A quantum Hall bilayer at total filling 2/5 of the n = 2 Landau level, with softened Coulomb repulsion

Spin-polarized electrons, half in each of two infinite planes, are confined to the n = 2 Landau level, at total filling ν = 2/5, with no tunnelling. Lengths are in magnetic lengths ℓ, and energies in e²/ℓ. The Coulomb law is softened over a length 2. The pair potential is v(r) = 1/√(r² + 4), with transform v̂(k) = 2π exp(−2k)/k. The level's form factor is F = 1 − x + (1/8)x², with x = k². Between the layers it is v_o = v(√(r² + d²)), for separations d = 0.6, 1 and 3. We bound ε, the least interaction energy per particle less the uniform mean field, in this projected model.

Bounds are rounded outwards: lower ones and their terms down, and upper ones (the trial states' energies) up. Gaps and percentages come from the printed numbers.

A particle has on average aₘ ≥ 0 partners of relative angular momentum m in its own layer, and bₘ ≥ 0 in the other. The guiding centres Rⱼ have three nonnegative structure factors s = ⟨|Σⱼσⱼ exp(ik·Rⱼ)|²⟩/N, averaged over angles. In s₊, σ = 1 and the mean density's peak is removed; in s₋, σ = ±1 by layer; and in sₓ, σ flips the layer. With [f] = ∫s f exp(−x/2) dx, x = k² and Laguerre's Lₘ(x),

aₘ = 2/5 − 2(−1)ᵐ + ([Lₘ]₊ + [Lₘ]₋)/2, bₘ = 2/5 + ([Lₘ]₊ − [Lₘ]₋)/2, [Lₘ]ₓ = (−1)ᵐ(2 − bₘ).

The last relation holds because swapping a pair's labels is, by the statistics, swapping its positions. Likewise aₘ = 0 for even m. With U_± = F²(v̂ ± v̂_o)/(8π), ε = ε₀ + ([U₊]₊ + [U₋]₋)/2, where ε₀ = −½∫(U₊ + U₋) exp(−x/2) dx = −0.15234, rounded down. Since s ≥ 0, any W ≤ U has [W] ≤ [U], and any Y ≥ 0 has [Y] ≥ 0. A certificate is a W whose moment the constraints bound from below. Interval arithmetic proves each inequality for all x > 0.

d = 0.6.
W₊ = 0.0002865L₀ − 0.0000005L₁ + 0.0001105L₂ + 0.000134L₃ + 0.0001575L₄ + 0.000102L₅ + 0.00004L₆ + 0.00001L₇ = 0.00084 − 0.0020725x + 0.0032875x²/2 − 0.002934x³/6 + 0.0016175x⁴/24 − 0.000552x⁵/120 + 0.00011x⁶/720 − 0.00001x⁷/5040 ≤ U₊
W₋ = 0.0001595L₀ + 0.0000005L₁ + 0.0000425L₂ + 0.00009L₃ + 0.0000945L₄ + 0.00007L₅ + 0.000034L₆ + 0.00001L₇ = 0.000501 − 0.0013575x + 0.0022995x²/2 − 0.002198x³/6 + 0.0013045x⁴/24 − 0.000484x⁵/120 + 0.000104x⁶/720 − 0.00001x⁷/5040 ≤ U₋
Y = 0.000001L₀ − 0.000001L₁ + 0.000001L₂ = 0.000001 − 0.000001x + 0.000001x²/2 ≥ 0

x | 0.5 | 1.2 | 1.3 | 1.4 | 2 | 4.2 | 6.8 | 7.1
U₊ | 0.04705 | 0.00002 | 0.00034 | 0.00091 | 0.00492 | 0.00368 | 4×10⁻⁷ | 0.00003
W₊ | 0.00016 | 4×10⁻⁶ | 0.00003 | 0.00005 | 0.00030 | 0.00065 | −0.00001 | 4×10⁻⁶
U₋ | 0.00146 | 9×10⁻⁷ | 0.00002 | 0.00005 | 0.00031 | 0.00033 | 4×10⁻⁸ | 4×10⁻⁶
W₋ | 0.00007 | −2×10⁻⁶ | 0.00002 | 0.00004 | 0.00020 | 0.00033 | −0.00023 | −0.00024
Y | 6×10⁻⁷ | 5×10⁻⁷ | 5×10⁻⁷ | 6×10⁻⁷ | 1×10⁻⁶ | 0.00001 | 0.00002 | 0.00002

So [W₊]₊ + [W₋]₋ − [Y]ₓ = 0.001012 − 0.00168ν + 0.000128b₀ + 0.000069b₂ + 0.000224a₃ + 0.000044b₃ + 0.000063b₄ + 0.000172a₅ + 0.000032b₅ + 0.000006b₆ + 0.00002a₇, and ε ≥ −0.15234 + 0.00017 = −0.15217.

d = 1.
W₊ = 0.0005121L₀ − 0.00000005L₁ + 0.000186L₂ + 0.00026285L₃ + 0.0002683L₄ + 0.00017625L₅ + 0.00007675L₆ + 0.00002315L₇ = 0.00150535 − 0.0037375x + 0.00598425x²/2 − 0.0054438x³/6 + 0.00311105x⁴/24 − 0.0011229x⁵/120 + 0.0002388x⁶/720 − 0.00002315x⁷/5040 ≤ U₊
W₋ = 0.0003689L₀ + 0.00000005L₁ + 0.0000976L₂ + 0.00020635L₃ + 0.0002186L₄ + 0.00015925L₅ + 0.00007685L₆ + 0.00002325L₇ = 0.00115085 − 0.0031088x + 0.00526175x²/2 − 0.005024x³/6 + 0.00298135x⁴/24 − 0.0011086x⁵/120 + 0.0002396x⁶/720 − 0.00002325x⁷/5040 ≤ U₋
Y = 0.0000002L₀ − 0.0000001L₁ + 0.0000001L₂ + 0.0000001L₄ − 0.0000001L₅ + 0.0000001L₆ − 0.0000001L₇ = 0.0000002 + 0.0000001x − 0.0000009x²/2 + 0.0000021x³/6 − 0.0000024x⁴/24 + 0.0000016x⁵/120 − 0.0000006x⁶/720 + 0.0000001x⁷/5040 ≥ 0

x | 0.5 | 1.2 | 1.3 | 2 | 4.3 | 6.5 | 6.8 | 10.5
U₊ | 0.04479 | 0.00002 | 0.00031 | 0.00448 | 0.00301 | 0.00004 | 3×10⁻⁷ | 0.00318
W₊ | 0.00028 | 0.00001 | 0.00005 | 0.00054 | 0.00115 | 0.00004 | −0.00003 | 0.00301
U₋ | 0.00373 | 2×10⁻⁶ | 0.00004 | 0.00074 | 0.00072 | 0.00001 | 1×10⁻⁷ | 0.00116
W₋ | 0.00016 | −3×10⁻⁶ | 0.00004 | 0.00047 | 0.00072 | −0.00046 | −0.00054 | 0.00115
Y | 2×10⁻⁷ | 1×10⁻⁷ | 1×10⁻⁷ | 2×10⁻⁷ | 8×10⁻⁷ | 1×10⁻⁶ | 1×10⁻⁶ | 0.00001

So [W₊]₊ + [W₋]₋ − [Y]ₓ = 0.0019064 − 0.0030107ν + 0.0001434b₀ + 0.0000885b₂ + 0.0004692a₃ + 0.0000565b₃ + 0.0000498b₄ + 0.0003355a₅ + 0.0000171b₅ + 0.0000464a₇, and ε ≥ −0.15234 + 0.00035 = −0.15199.

d = 3.
W₊ = 0.00093L₀ − 0.0000005L₁ + 0.000259L₂ + 0.0005135L₃ + 0.000525L₄ + 0.000379L₅ + 0.0001865L₆ + 0.0000645L₇ = 0.002857 − 0.0076235x + 0.0128915x²/2 − 0.012391x³/6 + 0.007475x⁴/24 − 0.0028525x⁵/120 + 0.000638x⁶/720 − 0.0000645x⁷/5040 ≤ U₊
W₋ = 0.000906L₀ + 0.0000005L₁ + 0.000244L₂ + 0.0005035L₃ + 0.000524L₄ + 0.00038L₅ + 0.0001865L₆ + 0.0000655L₇ = 0.00281 − 0.0075725x + 0.0128715x²/2 − 0.012422x³/6 + 0.007514x⁴/24 − 0.0028745x⁵/120 + 0.000645x⁶/720 − 0.0000655x⁷/5040 ≤ U₋
Y = 0.000002L₀ − 0.000001L₁ + 0.000001L₂ + 0.000001L₄ − 0.000001L₅ − 0.000001L₇ = 0.000001 + 0.000007x − 0.000024x²/2 + 0.000041x³/6 − 0.000039x⁴/24 + 0.000022x⁵/120 − 0.000007x⁶/720 + 0.000001x⁷/5040 ≥ 0

x | 0.5 | 1.2 | 1.7 | 4.5 | 4.7 | 7.4 | 10.3 | 10.5
U₊ | 0.03205 | 0.00001 | 0.00182 | 0.00164 | 0.00137 | 0.00008 | 0.00200 | 0.00218
W₊ | 0.00042 | 0.00001 | 0.00066 | 0.00162 | 0.00137 | −0.00101 | 0.00197 | 0.00213
U₋ | 0.01646 | 0.00001 | 0.00142 | 0.00154 | 0.00129 | 0.00008 | 0.00198 | 0.00216
W₋ | 0.00039 | 0.00001 | 0.00066 | 0.00153 | 0.00127 | −0.00116 | 0.00195 | 0.00213
Y | 2×10⁻⁶ | 1×10⁻⁶ | 6×10⁻⁷ | 0.00001 | 0.00001 | 5×10⁻⁶ | 0.00006 | 0.00007

So [W₊]₊ + [W₋]₋ − [Y]ₓ = 0.003696 − 0.005714ν + 0.000026b₀ + 0.000016b₂ + 0.001017a₃ + 0.00001b₃ + 0.000002b₄ + 0.000759a₅ + 0.00013a₇, and ε ≥ −0.15234 + 0.00070 = −0.15164.

Upper bounds come from Hartree–Fock states. In a coherent one every electron is in the layers' even superposition, and in a staggered one each layer has its own shifted copy of the pattern.

State | d = 0.6 | d = 1 | d = 3
coherent uniform occupation | −0.0602 | −0.0592 | −0.0521
coherent stripes | −0.1409 (period 6.3) | −0.1387 (period 6.3) | −0.1228 (period 6.4)
coherent triangular Wigner crystal | −0.1425 | −0.1404 | −0.1246
coherent triangular crystal of 2-particle bubbles | −0.1438 | −0.1415 | −0.1253
coherent triangular crystal of 3-particle bubbles | −0.1441 | −0.1418 | −0.1255
coherent triangular crystal of 4-particle bubbles | −0.1410 | −0.1389 | −0.1235
staggered stripes | −0.1395 (period 12) | −0.1362 (period 10.3) | −0.1336 (period 6.9)
staggered triangular Wigner crystal | −0.1444 | −0.1444 | −0.1443
staggered square Wigner crystal | −0.1438 | −0.1439 | −0.1442
staggered square crystal of 2-particle bubbles | −0.1449 | −0.1442 | −0.1404

Optimized lower bounds follow, first from the pair constraints up to a given m, and last with one group of them left out.

Constraints | d = 0.6 | d = 1 | d = 3 | Time
s ≥ 0 alone | −0.1524 | −0.1524 | −0.1524 | –
m ≤ 1 | −0.1524 | −0.1524 | −0.1524 | 0.2 s
m ≤ 3 | −0.1524 | −0.1524 | −0.1524 | 0.2 s
m ≤ 5 | −0.1523 | −0.1522 | −0.1521 | 0.3 s
m ≤ 7 | −0.1522 | −0.1520 | −0.1517 | 0.4 s
m ≤ 11 | −0.1522 | −0.1520 | −0.1516 | 0.6 s
m ≤ 15 | −0.1522 | −0.1520 | −0.1516 | 1 s
m ≤ 19 | −0.1522 | −0.1520 | −0.1515 | 1.3 s
m ≤ 19 without the statistics' zeros | −0.1522 | −0.1520 | −0.1516 | –
m ≤ 18 without aₘ ≥ 0 | −0.1524 | −0.1524 | −0.1523 | –
m ≤ 19 without bₘ ≥ 0 | −0.1522 | −0.1520 | −0.1515 | –
m ≤ 19 without sₓ ≥ 0 | −0.1522 | −0.1520 | −0.1515 | –

With gaps relative to the best trial energy:
At d = 0.6, −0.15217 ≤ ε ≤ −0.1449 (5.0%).
At d = 1, −0.15199 ≤ ε ≤ −0.1444 (5.3%).
At d = 3, −0.1515 ≤ ε ≤ −0.1443 (5.0%).

The first amplitudes at the relaxations' optima are uncertified, and 0 means under 0.0005.

m | 0 | 1 | 2 | 3 | 4 | 5 | 6 | 7
pseudopotential Vₘ in a layer | 0.289 | 0.264 | 0.245 | 0.229 | 0.214 | 0.201 | 0.189 | 0.178
d = 0.6, Vₘ across | 0.284 | 0.260 | 0.242 | 0.226 | 0.212 | 0.199 | 0.187 | 0.177
d = 0.6, aₘ | 0 | 0.26 | 0 | 0 | 0 | 0 | 0 | 0
d = 0.6, bₘ | 0 | 1.51 | 0 | 0 | 0 | 0 | 0.79 | 2.18
d = 1, Vₘ across | 0.275 | 0.253 | 0.236 | 0.221 | 0.207 | 0.195 | 0.184 | 0.174
d = 1, aₘ | 0 | 0.25 | 0 | 0 | 0 | 0 | 0 | 0
d = 1, bₘ | 0 | 1.51 | 0 | 0 | 0 | 0 | 1.24 | 1.60
d = 3, Vₘ across | 0.211 | 0.199 | 0.189 | 0.180 | 0.172 | 0.164 | 0.158 | 0.151
d = 3, aₘ | 0 | 0.27 | 0 | 0 | 0 | 0 | 0 | 0
d = 3, bₘ | 0 | 1.40 | 0 | 0 | 0 | 0 | 2.60 | 0.22